Bound states of a network with eight attractive vertices and four leads

The wires are AB, AC, AI, BE, CD, DG, EF, FI, GH, GJ, IL, JK, KN, LM, MN of length 1. Half-infinite leads start at D, H, L and M. A continuous ψ has the energy ∫ψ′² + Σαψ(vertex)², with α = −1 at B, E, G, H, J, K, L and M; α = 2 at A, C, D, F, I and N. Count the levels λ = −κ² below the continuum, and bound them.

Bounds on λ and κ are rounded outwards (lower ones down, upper ones up), and for the supersolution κ coth κℓ is rounded down and κ/sinh κℓ up. Percentages and factors come from the printed bounds, and are rounded up.

For given vertex values, named after the vertices, the least energy is approached with ψ linear on the wires and nearly constant on the leads:

5A² + B² + 4C² + 4D² + E² + 4F² + 2G² + 5I² + J² + K² + L² + M² + 4N² − 2AB − 2AC − 2AI − 2BE − 2CD − 2DG − 2EF − 2FI − 2GH − 2GJ − 2IL − 2JK − 2KN − 2LM − 2MN
= (B − A − E)² + 4(C − A/4 − D/4)² + (15/4)(D − A/15 − 4G/15)² + 4(F − E/4 − I/4)² − (1/4)(E + 4A + I)² + (116/15)(A − G/116)² + 5(I − L/5)² + (4/5)(L − 5M/4)² − (1/4)(M + 4N)² + 8(N − K/8)² + (7/8)(K − 8J/7)² − (1/7)(J + 7G)² + (1013/116)(G − 116H/1013)² − (116/1013)H².

With four negative squares, there are exactly four negative levels.

Cutting every wire at its midpoint lowers all levels, and forcing ψ = 0 at a vertex's neighbours raises the lowest. Either way, each attractive vertex is left at the centre of a star, whose κ solves one equation.

vertex | cut star | pinned star
B, E, J, K | κ[2 tanh(κ/2)] = 1, κ ≤ 1.044 | unbound: Σ1/ℓ = 2 ≥ 1
G | κ[3 tanh(κ/2)] = 1, κ ≤ 0.84 | unbound: Σ1/ℓ = 3 ≥ 1
H | κ[1 + tanh(κ/2)] = 1, κ ≤ 0.739 | unbound: Σ1/ℓ = 1 ≥ 1
L, M | κ[1 + 2 tanh(κ/2)] = 1, κ ≤ 0.624 | unbound: Σ1/ℓ = 2 ≥ 1

So λ₁ ≥ −1.09. No pinned star binds, though the network does.

For given vertex values, the least energy plus κ²∫ψ² is a quadratic form. Its matrix Q has the diagonal α + κ×(leads) + Σκ coth κℓ and the off-diagonals −κ/sinh κℓ. At κ = 0.74, (κ coth κℓ, κ/sinh κℓ) is (1.176, 0.915) for ℓ = 1. Rounded down and applied to (1, 3, 2, 7, 3, 1, 33, 33, 1, 51, 42, 4, 7, 11), Q gives

A: 5.528×1 − 0.915×(3 + 2 + 1) = 0.038
B: 1.352×3 − 0.915×(1 + 3) = 0.396
C: 4.352×2 − 0.915×(1 + 7) = 1.384
D: 5.092×7 − 0.915×(2 + 33) = 3.619
E: 1.352×3 − 0.915×(3 + 1) = 0.396
F: 4.352×1 − 0.915×(3 + 1) = 0.692
G: 2.528×33 − 0.915×(7 + 33 + 51) = 0.159
H: 0.916×33 − 0.915×33 = 0.033
I: 5.528×1 − 0.915×(1 + 1 + 4) = 0.038
J: 1.352×51 − 0.915×(33 + 42) = 0.327
K: 1.352×42 − 0.915×(51 + 11) = 0.054
L: 2.092×4 − 0.915×(1 + 7) = 1.048
M: 2.092×7 − 0.915×(4 + 11) = 0.919
N: 4.352×11 − 0.915×(42 + 7) = 3.037

Such a positive vector with no negative row (a supersolution) makes Q positive semidefinite, so λ₁ ≥ −0.5476. In general Q has one negative pivot for each level below −κ². Take the pivots from A to N.

At κ = 0.73 they are 5.51, 1.19, 4.17, 4.87, 0.635, 3.02, 2.34, 0.543, 4.92, 0.748, 0.221, 1.90, 1.63, 0.018, and at 0.729 the negative one is N's −0.082, so −0.5329 ≤ λ₁ ≤ −0.5314.
At κ = 0.52 they are 5.27, 1.00, 3.97, 4.47, 0.258, 0.638, 2.06, 0.164, 0.896, −0.497, 3.02, 0.700, 0.391, 2.18, and at 0.519 the negative ones are J's −0.53 and M's −0.45, so −0.2704 ≤ λ₂ ≤ −0.2693.
At κ = 0.276 they are 5.08, 0.858, 3.82, 4.07, −0.099, 13.9, 1.84, −0.230, 5.25, 1.75, 0.493, 1.14, 0.472, 0.0024, and at 0.275 the negative ones are E's −0.10, H's −0.23 and N's −0.021, so −0.07618 ≤ λ₃ ≤ −0.07562.
At κ = 0.0597 they are 5.00, 0.803, 3.75, 3.80, −0.259, 7.85, 1.74, −0.513, 5.01, 1.07, 0.069, 0.863, −0.096, 0.034, and at 0.0596 the negative ones are E's −0.26, H's −0.51, M's −0.096 and N's −0.022, so −0.003565 ≤ λ₄ ≤ −0.003552.

Against those upper bounds, κ² of the deepest cut stars overstates the binding energies by at most a factor of 2.1, a factor of 4.1, a factor of 15 and a factor of 307, and the supersolution, with κ set just above the numerical ground state's, overstates the first by at most 3.1%.